Choosing moments to bound the energy of a ring of 7 sites in the attractive Hubbard model

The seven sites have one orbital each, and the seven bonds are 1–2–…–7 and 1–7. The Hamiltonian is H = −t Σ hᵢⱼ + U Σ nᵢ↑nᵢ↓, where hᵢⱼ = Σσ (c†ᵢσ cⱼσ + h.c.) hops along a bond. Here t = 1 and U = −4, so energies are in units of t.

E₀ is the lowest energy of this finite lattice model with five electrons. Which of nine families of constraints raise a lower bound on it most cheaply?

Bounds are rounded outwards (lower ones down, upper ones up). Unless stated otherwise, gaps and percentages come from the printed numbers.

The one-electron levels are −2, −1.247 (twice), 0.445 (twice) and 1.802 (twice), so five free electrons leave an open shell, with three in the two orbitals at −1.247, at a total of −7.74. With the interaction, the best determinant found gives E₀ ≤ −11.6305, and a Lanczos vector of spin 1/2 over 735 determinants gives E₀ ≤ −12.6721. Their difference, 1.0416, serves as the correlation energy.

A ground state chosen with total Sᶻ = ½ makes the matrix ⟨A†B⟩ positive semidefinite for A, B in any list of operators, and has ⟨A†(Σnᵢ − 5)⟩ = ⟨A†(Sᶻ − ½)⟩ = 0, so the least ⟨H⟩ under these conditions is a lower bound. The first list has 1, cᵢσ, nᵢ, nᵢ↑nᵢ↓, cᵢ↑cᵢ↓, the spins Sᵢ and their adjoints. Operators that lead to an impossible sector are set to annihilate the state. Averaging over the 14 permutations of the sites that preserve H leaves 33 unknown moments, and the bound is −15.7410, which up to rounding is the free value plus U for two pairs. No state has the optimal moments found. They make site 1 empty, single and double with probabilities p₀ = 0.571, p₁ = 0.143 and p₂ = 0.286, for which Cauchy–Schwarz limits √(⟨h₁₂⟩² + ⟨h₁₇⟩²) to √(8p₁)(√p₀ + √p₂) = 1.38, yet they have √(1.106² + 1.106²) = 1.56.

At site 1 the equations of motion are
  [c₁↑, H] = −c₂↑ − c₇↑ − 4n₁↓c₁↑,
  [n₁↓c₁↑, H] = −4n₁↓c₁↑ − (n₁↓c₂↑ − S⁻₁c₂↓ + c†₂↓c₁↑c₁↓) − (n₁↓c₇↑ − S⁻₁c₇↓ + c†₇↓c₁↑c₁↓).
They suggest some of these nine candidates, each taken together with adjoints, spin-rotated images and i ↔ j:
- Hubbard operators: nᵢ↓cᵢ↑ on the 7 sites
- bond hops: c†ᵢσ cⱼσ′ on the 7 bonds
- bond pairs: cᵢσ cⱼσ′ on the 7 bonds
- spin-dressed electrons: Sᶻᵢcⱼ↑ + S⁻ᵢcⱼ↓ on the 7 bonds
- pair-dressed holes: c†ⱼ↓cᵢ↑cᵢ↓ on the 7 bonds
- assisted hops: Σσ (nᵢ,−σ − ½)c†ᵢσ cⱼσ on the 7 bonds
- distant charge dressings: nᵢcₖ↑ on the 7 pairs i, k two bonds apart
- three-site density matrices: ρ ⪰ 0 on the 7 connected triples
- stationarity conditions: ⟨[H, A†B]⟩ = 0, true of any eigenstate, for A and B of the form cᵢ↑ or nᵢ↓cᵢ↑

Each round tries every candidate left. The table gives the share of the remaining gap that it closes, and in brackets the moments that it adds. Of those that close at least 2% and a third of the round's largest share, the best per added moment is kept. A row ends when its family is kept. Nothing tried in round 6 reaches 2%, so we stop there. Figures for sets whose bounds aren't printed use unrounded values.

candidate | round 1 | round 2 | round 3 | round 4 | round 5 | round 6
Hubbard operators | 70% (12)
bond hops | 71% (49) | 17% (47) | 7% (33) | 1% (33) | 1% (33) | 0.2% (31)
bond pairs | 0% (22) | 0% (20) | 3% (13) | 1% (13) | 0% (13) | 0% (13)
spin-dressed electrons | 42% (33) | 19% (39) | 17% (24) | 9% (40)
pair-dressed holes | 0% (29) | 18% (37) | 28% (24)
assisted hops | 39% (39) | 1% (34) | 5% (21) | <0.1% (21) | <0.1% (21) | 0% (19)
distant charge dressings | 0% (32) | 7% (38) | 5% (34) | 10% (51) | 14% (67)
three-site density matrices | 82% (104) | 52% (96)
stationarity conditions | 0% (6) | 0% (6) | 0.1% (4) | 0.1% (4) | 0.2% (4) | 1% (2)

round | added | moments | largest block | seconds for the kept set | E₀ ≥ | gap/correlation energy
1 | Hubbard operators | 45 | 11 | 0.06 | −13.5840 | 88%
2 | three-site density matrices | 141 | 11 | 0.2 | −13.1128 | 42%
3 | pair-dressed holes | 165 | 15 | 0.2 | −12.9914 | 31%
4 | spin-dressed electrons | 205 | 22 | 0.4 | −12.9624 | 28%
5 | distant charge dressings | 272 | 29 | 0.4 | −12.9221 | 24%

The pair-dressed holes work together with the Hubbard operators: they raise the bound by under 0.001 in round 1, but by 0.162 in round 2. Once the Hubbard operators are in, the gain from three-site density matrices falls from 2.508 to 0.4712. Leaving one family out of the final set multiplies its gap by 1.46 (Hubbard operators), 1.88 (three-site density matrices), 1.32 (pair-dressed holes), 1.15 (spin-dressed electrons) and 1.16 (distant charge dressings).

Here are some uncertified moments of the optima found, beside the symmetry-averaged trial state's. Spin correlations are left out where the energy needn't fix them yet.

moment | round 1 | round 2 | round 5 | trial state
⟨n₁↑n₁↓⟩ | 0.244 | 0.224 | 0.227 | 0.222
⟨h₁₂⟩ | 0.963 | 0.977 | 0.939 | 0.922
⟨S₁·S₂⟩ | – | −0.054 | −0.050 | −0.049

With the multipliers checked in interval arithmetic, the families kept give −12.9221 ≤ E₀ ≤ −12.6721. For other values of U, here is the bracket with the first list and Hubbard operators, and the share of it that one more family closes.

U | −8 | −2 | 1 | 2 | 4 | 8 | 16
E₀ ≤ | −19.546 | −9.847 | −6.976 | −6.378 | −5.563 | −4.760 | −4.199
E₀ ≥ | −20.806 | −10.340 | −7.141 | −6.813 | −6.394 | −5.982 | −5.672
bond hops | 14% | 16% | 13% | 21% | 24% | 20% | 16%
bond pairs | 0% | 0% | 0% | 0% | 0% | 0% | 0%
spin-dressed electrons | 21% | 23% | 49% | 56% | 58% | 58% | 57%
pair-dressed holes | 24% | 16% | 13% | 12% | 8% | 4% | 1%
assisted hops | 14% | 0% | 0% | 6% | 20% | 39% | 58%
distant charge dressings | 11% | 4% | 10% | 6% | 4% | 3% | 2%
three-site density matrices | 71% | 38% | 25% | 34% | 43% | 53% | 62%
stationarity conditions | 0% | 0% | 0% | 0% | 0% | 0% | 0%